Ten quantum particles joined as a tree with four leaves: bounds from springs

Ten distinguishable particles of mass 1 move in the three-dimensional continuum at zero total momentum. They are bonded along 1–2, 1–3, 1–5, 1–7, 2–8, 3–4, 5–6, 8–9, 9–10, and H = Σpᵢ²/2mᵢ + Σ_bonds v(r), with ħ = 1. Bound the ground-state energy E for v = ln r and v = r^(3/2).

Bounds are rounded outwards (lower ones down, upper ones up), and the constants in their formulas in the safe direction. Percentages come from the printed numbers.

If the kinetic energy is at least Σap², with each p conjugate to its bond, then E is at least the sum of the lowest levels e(a) of ap² + v. The naive split divides each particle's 1/2m equally among its bonds. Any springs kr²/2 on the bonds give a split that wastes nothing: if their ground state has ⟨r²⟩ = (3/2)D on a bond, then a = kD²/2 and p = Σₗ⟨rₗ·r⟩pₗ/⟨r²⟩ (optimized Hall–Post). In the tables D, a and e are rounded down in turn, and sums count each bond of a row. For k = 1 the normal modes' z = ω² solve (z − 1)(z − 2)(z² − 3z + 1)(z⁵ − 12z⁴ + 49z³ − 79z² + 42z − 5) = 0, and are 0.165, 0.382, 0.681, 1, 2, 2.43, 2.62, 3.48, 5.24, so Σω = ΣD ≈ 11.60.
bonds | naive a | D | a
1–2 | 1/8 + 1/4 = 3/8 | 1.210013 | 0.732065
1–3, 1–5 | 1/8 + 1/4 = 3/8 | 1.227301 | 0.753133
1–7 | 1/8 + 1/2 = 5/8 | 1.301619 | 0.847106
2–8 | 1/4 + 1/4 = 1/2 | 1.274470 | 0.812136
3–4, 5–6 | 1/4 + 1/2 = 3/4 | 1.353111 | 0.915454
8–9 | 1/4 + 1/4 = 1/2 | 1.291880 | 0.834476
9–10 | 1/4 + 1/2 = 3/4 | 1.357857 | 0.921887

For v = ln r, scaling gives e(a) ≥ 1.04433 + (ln a)/2. The best springs obey k ∝ 1/D, solved by iteration (0.09 s) and rounded.
bond | naive e | e at k = 1 | tuned k | D | a | e
1–2 | 0.5539 | 0.88838 | 1 | 1.21785 | 0.74157 | 0.89483
1–3 (×2) | 0.5539 | 0.90257 | 0.97 | 1.25292 | 0.76135 | 0.90799
1–7 | 0.8093 | 0.96136 | 0.88 | 1.38209 | 0.84047 | 0.95743
2–8 | 0.6977 | 0.94028 | 0.92 | 1.32654 | 0.80946 | 0.93863
3–4 (×2) | 0.9004 | 1.00016 | 0.82 | 1.48737 | 0.90703 | 0.99554
8–9 | 0.6977 | 0.95385 | 0.89 | 1.37037 | 0.83567 | 0.95456
9–10 | 0.9004 | 1.00366 | 0.81 | 1.50503 | 0.91737 | 1.00120
Summing over bonds gives E ≥ 6.5676 (naive), 8.55299 (k = 1) and 8.55371 (tuned k). Parabolas α + 0.3 kr²/2 that touch v lie above it, so envelope theory gives Σα + (3/2)Σω ≤ 1.4161 + 16.4448 × √0.3, and E ≤ 10.4233. A Gaussian with variances sD has ⟨H⟩ ≤ 4.1112/s + 4.5 ln s + 4.6695, so E ≤ 8.7629 at s = 0.914. Write it as exp(−ρ²/4s). Any function of this hyperradius ρ sees at most −0.60907∇² + 9 ln ρ − 9.9930 in 27 dimensions, the operator that reproduces those terms, so E ≤ 8.7350. On a tree, a product of two-body ground states has no cross terms, so E ≤ 9 e(1) ≤ 9.3991, as e(1) ≤ 1.04434.
Thus 8.55371 ≤ E ≤ 8.7350. Relative to ⟨T⟩ = 4.5, the three splits fall short by 48%, 4.0% and 4.0%, and the envelope misses by 38%. Tuning the springs closes under 1% of the gap left at k = 1.

For v = r^(3/2), scaling gives e(a) ≥ 2.70809 a^(3/7). The best springs obey k ∝ 1/D^(1/4), solved by iteration (0.09 s) and rounded.
bond | naive e | e at k = 1 | tuned k | D | a | e
1–2 | 1.778 | 2.369261 | 1 | 1.210953 | 0.733203 | 2.370838
1–3 (×2) | 1.778 | 2.398246 | 1 | 1.228679 | 0.754826 | 2.400555
1–7 | 2.214 | 2.522198 | 0.98 | 1.313865 | 0.845858 | 2.520605
2–8 | 2.012 | 2.477037 | 0.99 | 1.280868 | 0.812108 | 2.477000
3–4 (×2) | 2.393 | 2.607483 | 0.97 | 1.372766 | 0.913975 | 2.605677
8–9 | 2.012 | 2.506012 | 0.98 | 1.304821 | 0.834253 | 2.505725
9–10 | 2.393 | 2.615320 | 0.97 | 1.378310 | 0.921373 | 2.614695
Summing over bonds gives E ≥ 18.751 (naive), 22.501286 (k = 1) and 22.501327 (tuned k). Parabolas α + 1.34 kr²/2 that touch v lie above it, so envelope theory gives Σα + (3/2)Σω ≤ 3.312 + 17.255 × √1.34, and E ≤ 23.287. A Gaussian with variances sD has ⟨H⟩ ≤ 4.31356/s + 23.5415 s^(3/4), so E ≤ 22.520 at s = 0.447. Functions of its hyperradius see at most −0.639046∇² + 2.00129 ρ^(3/2) in 27 dimensions, so E ≤ 22.517. On a tree, a product of two-body ground states has no cross terms, so E ≤ 9 e(1) ≤ 24.373, as e(1) ≤ 2.7081.
Thus 22.501327 ≤ E ≤ 22.517. Relative to the best upper bound, the three splits fall short by 17%, 0.070% and 0.070%, and the envelope misses by 3.4%. Tuning the springs closes under 1% of the gap left at k = 1.